Ground-state bootstrap of a Fermi–Pasta–Ulam–Tsingou chain with fixed ends

On the whole of ℝ³, with ħ = 1, H = ½(p_x² + p_y² + p_z²) + V and
  V = 0.5[x² + (y − x)² + (z − y)² + z²] + 0.5[x³ + (y − x)³ + (z − y)³ − z³] + [x⁴ + (y − x)⁴ + (z − y)⁴ + z⁴] − 0.5y².
Bound the ground energy E₀ on both sides.

Bounds, including derived ones, are rounded outwards (lower ones down, upper ones up). Widths, growth factors and percentages come from the printed numbers, and keep two significant digits.

Expanded, V = 2x⁴ − 4x³y + 6x²y² − 4xy³ + 2y⁴ − 4y³z + 6y²z² − 4yz³ + 2z⁴ + 1.5x²y − 1.5xy² + 1.5y²z − 1.5yz² + x² − xy + 0.5y² − yz + z². The ground state is invariant under (x, y, z) → (−z, −y, −x). The partial derivatives of V are
  V_x = 8x³ − 12x²y + 12xy² − 4y³ + 3xy − 1.5y² + 2x − y
  V_y = −4x³ + 12x²y − 12xy² + 8y³ − 12y²z + 12yz² − 4z³ + 1.5x² − 3xy + 3yz − 1.5z² − x + y − z
  V_z = −4y³ + 12y²z − 12yz² + 8z³ + 1.5y² − 3yz − y + 2z
Stationarity, ⟨[H, O]⟩ = 0, gives
  O = xp_x: ⟨p_x²⟩ = 8⟨x⁴⟩ − 12⟨x³y⟩ + 12⟨x²y²⟩ − 4⟨xy³⟩ + 3⟨x²y⟩ − 1.5⟨xy²⟩ + 2⟨x²⟩ − ⟨xy⟩
  O = yp_y: ⟨p_y²⟩ = −4⟨x³y⟩ + 12⟨x²y²⟩ − 12⟨xy³⟩ + 8⟨y⁴⟩ − 12⟨y³z⟩ + 12⟨y²z²⟩ − 4⟨yz³⟩ + 1.5⟨x²y⟩ − 3⟨xy²⟩ + 3⟨y²z⟩ − 1.5⟨yz²⟩ − ⟨xy⟩ + ⟨y²⟩ − ⟨yz⟩
  O = p_x: 8⟨x³⟩ − 12⟨x²y⟩ + 12⟨xy²⟩ − 4⟨y³⟩ + 3⟨xy⟩ − 1.5⟨y²⟩ + 2⟨x⟩ − ⟨y⟩ = 0
  O = xp_y − yp_x: −4⟨x⁴⟩ + 4⟨x³y⟩ − 4⟨xy³⟩ − 12⟨xy²z⟩ + 12⟨xyz²⟩ − 4⟨xz³⟩ + 4⟨y⁴⟩ + 1.5⟨x³⟩ − 3⟨x²y⟩ − 3⟨xy²⟩ + 3⟨xyz⟩ − 1.5⟨xz²⟩ + 1.5⟨y³⟩ − ⟨x²⟩ − ⟨xy⟩ − ⟨xz⟩ + ⟨y²⟩ = 0
  O = yp_z − zp_y: 4⟨x³z⟩ − 12⟨x²yz⟩ + 12⟨xy²z⟩ − 4⟨y⁴⟩ + 4⟨y³z⟩ − 4⟨yz³⟩ + 4⟨z⁴⟩ − 1.5⟨x²z⟩ + 3⟨xyz⟩ + 1.5⟨y³⟩ − 3⟨y²z⟩ − 3⟨yz²⟩ + 1.5⟨z³⟩ + ⟨xz⟩ − ⟨y²⟩ + ⟨yz⟩ + ⟨z²⟩ = 0
So E₀ = ⟨ε⟩, with ε = 6x⁴ − 12x³y + 18x²y² − 12xy³ + 6y⁴ − 12y³z + 18y²z² − 12yz³ + 6z⁴ + 3.75x²y − 3.75xy² + 3.75y²z − 3.75yz² + 2x² − 2xy + y² − 2yz + 2z².

Every state has ⟨O†O⟩ ≥ 0, and the ground state also has ⟨O†[H, O]⟩ ≥ 0, as O cannot lower its energy. For O = ∂_x + W, with a polynomial W, these are ⟨P⟩ ≥ 0 and ⟨N⟩ ≥ 0, where
  P = xV_x + W² − W_x, N = ½V_xx − 2WV_x + 0.5|∇W|², and likewise in the other variables.

From below:
  O = ∂_x − 0.1 + 2.1x − 0.7y − 0.1z + 0.2x² + 0.3xy + 0.1xz − 0.2y²: P₁ = 8.04x⁴ − 11.88x³y + 0.04x³z + 12.01x²y² + 0.06x²yz + 0.01x²z² − 4.12xy³ − 0.04xy²z + 0.04y⁴ + 0.84x³ + 3.98x²y + 0.38x²z − 2.76xy² − 0.2xyz − 0.02xz² + 0.28y³ + 0.04y²z + 6.37x² − 4xy − 0.44xz + 0.53y² + 0.14yz + 0.01z² − 0.82x − 0.16y − 0.08z − 2.09
  O = ∂_y − 0.7x + 1.8y − 0.7z + 0.3x² − 0.4xy + 0.4yz − 0.3z²: P₂ = 0.09x⁴ − 4.24x³y + 12.16x²y² + 0.24x²yz − 0.18x²z² − 12xy³ − 0.32xy²z + 0.24xyz² + 8y⁴ − 12y³z + 12.16y²z² − 4.24yz³ + 0.09z⁴ − 0.42x³ + 3.14x²y − 0.42x²z − 4.44xy² + 0.42xz² + 4.44y²z − 3.14yz² + 0.42z³ + 0.49x² − 3.52xy + 0.98xz + 4.24y² − 3.52yz + 0.49z² + 0.4x − 0.4z − 1.8
  O = ∂_z + 0.1 − 0.1x − 0.7y + 2.1z − 0.1xz + 0.2y² − 0.3yz − 0.2z²: P₃ = 0.01x²z² − 0.04xy²z + 0.06xyz² + 0.04xz³ + 0.04y⁴ − 4.12y³z + 12.01y²z² − 11.88yz³ + 8.04z⁴ + 0.02x²z − 0.04xy² + 0.2xyz − 0.38xz² − 0.28y³ + 2.76y²z − 3.98yz² − 0.84z³ + 0.01x² + 0.14xy − 0.44xz + 0.53y² − 4yz + 6.37z² + 0.08x + 0.16y + 0.82z − 2.09
  ε − 0.5P₁ − 0.5P₂ − 0.5P₃ = 1.935x⁴ − 3.94x³y − 0.02x³z + 5.915x²y² − 0.15x²yz + 0.08x²z² − 3.94xy³ + 0.2xy²z − 0.15xyz² − 0.02xz³ + 1.96y⁴ − 3.94y³z + 5.915y²z² − 3.94yz³ + 1.935z⁴ − 0.21x³ + 0.19x²y + 0.01x²z − 0.13xy² − 0.01xz² + 0.13y²z − 0.19yz² + 0.21z³ − 1.435x² + 1.69xy − 0.05xz − 1.65y² + 1.69yz − 1.435z² + 0.17x − 0.17z + 2.99
This is 2.36 plus a sum of squares, whose exact Gram matrix has size 9.
Hence E₀ ≥ 2.36.

From above:
  O = ∂_x + 3.9x − 0.1y − 0.1z: N₄ = −62.4x⁴ + 95.2x³y + 1.6x³z − 96x²y² − 2.4x²yz + 33.6xy³ + 2.4xy²z − 0.8y⁴ − 0.8y³z − 23.4x²y + 12.3xy² + 0.6xyz − 0.3y³ − 0.3y²z − 3.6x² − 3.8xy + 0.4xz + 5.8y² − 0.2yz + 1.5y + 8.615
  O = ∂_y − 0.1x + 3.8y − 0.1z: N₅ = −0.8x⁴ + 32.8x³y − 0.8x³z − 93.6x²y² + 2.4x²yz + 92.8xy³ − 4.8xy²z + 2.4xyz² − 0.8xz³ − 60.8y⁴ + 92.8y³z − 93.6y²z² + 32.8yz³ − 0.8z⁴ + 0.3x³ − 12x²y + 0.3x²z + 22.8xy² − 0.3xz² − 22.8y²z + 12yz² − 0.3z³ + 5.8x² − 4.2xy − 0.4xz + 4.4y² − 4.2yz + 5.8z² − 1.5x + 1.5z + 7.73
  O = ∂_z − 0.1x − 0.1y + 3.9z: N₆ = −0.8xy³ + 2.4xy²z − 2.4xyz² + 1.6xz³ − 0.8y⁴ + 33.6y³z − 96y²z² + 95.2yz³ − 62.4z⁴ + 0.3xy² − 0.6xyz + 0.3y³ − 12.3y²z + 23.4yz² − 0.2xy + 0.4xz + 5.8y² − 3.8yz − 3.6z² − 1.5y + 8.615
  −ε − 0.13N₄ − 0.14N₅ − 0.13N₆ − 0.02V_x + 0.02V_z = 2.224x⁴ − 4.968x³y − 0.096x³z + 7.584x²y² − 0.024x²yz − 5.256xy³ + 0.048xy²z − 0.024xyz² − 0.096xz³ + 2.72y⁴ − 5.256y³z + 7.584y²z² − 4.968yz³ + 2.224z⁴ − 0.202x³ + 1.212x²y − 0.042x²z − 1.32xy² + 0.042xz² + 1.32y²z − 1.212yz² + 0.202z³ − 2.344x² + 3.048xy − 0.048xz − 3.064y² + 3.048yz − 2.344z² + 0.17x − 0.17z − 3.3221
This is −4.7 plus a sum of squares, whose exact Gram matrix has size 10.
Hence E₀ ≤ 4.7.

Give weight 1 to x, y and z and weight 2 to each momentum. Both conditions, for all O up to a total weight, and stationarity, for products of two such O, form a semidefinite program in the moments. Its least and greatest ⟨H⟩ bound E₀, and its duals are checked exactly. The width between the bounds is relative to the zero-point energy, E₀ − min V ≈ 3.14.

constraints | free moments | lower | upper | width | seconds
⟨V⟩ with position moments only | 18 | −0.0001 | none | — | 0.03
weight 2, without ⟨O†[H, O]⟩ ≥ 0 | 16 | 2.47 | none | — | 0.04
weight 2 (13 operators) | 24 | 2.47 | 4.28 | 0.58 | 0.06
weight 3 (32 operators) | 68 | 3.1322 | 3.191 | 0.019 | 0.4
weight 4 (71 operators) | 135 | 3.137309 | 3.13794 | 2.0×10⁻⁴ | 4
weight 5 (140 operators) | 274 | 3.13734253 | 3.1373437 | 3.7×10⁻⁷ | 50

Trial states give E₀ ≤ 3.48 (Hartree product) and E₀ ≤ 3.13734266 (24 oscillator states a variable). The bootstrap's upper bound passes the first at weight 3.

With constraints left out at weight 3, each bound's distance from the opposite end of the best interval, [3.13734253, 3.13734266], grows by the factor in brackets:

restriction | lower | upper
momenta appear in no product | 3.121 (×3.2) | 3.98 (×16)
no O above weight 2 mixes variables | 2.90 (×46) | 3.52 (×7.1)
no O above weight 2 mixes three variables | 3.1317 (×1.1) | 3.192 (×1.0)
⟨O†O⟩ only to weight 2 | 2.47 (×130) | 4.27 (×21)
no O of weight 3 acts on x or z | 2.61 (×100) | 4.11 (×18)

The same constraints bound other means. The further columns are uncertified.

mean of | certified at weight 3 | a loose optimum at weight 2, without ⟨O†[H, O]⟩ ≥ 0 | Hartree product state
x | [0.008, 0.020] | 0.015 | 0.032
x² | [0.2170, 0.2253] | 0.29 | 0.18
y² | [0.259, 0.278] | 0.38 | 0.17
xy | [0.0880, 0.0977] | 0.14 | 0 within 10⁻⁴
xz | [0.0375, 0.0458] | 0.065 | −0.0010
x⁴ | [0.1371, 0.1448] | 0.088 | 0.089
p_x² | [1.335, 1.362] | 1.03 | 1.42

The covariance of x and y is in [0.0880, 0.0977], so they are correlated. The variance of x is at least 0.216, so the dipole sum rule makes its polarizability at least 4 × 0.216² ≥ 0.186. A Gaussian with variances 0.17, 0.17 and 0.17, centred at (0.03, 0, −0.03), gives E₀ ≤ 3.490, above the best upper bound by 11% of the zero-point energy.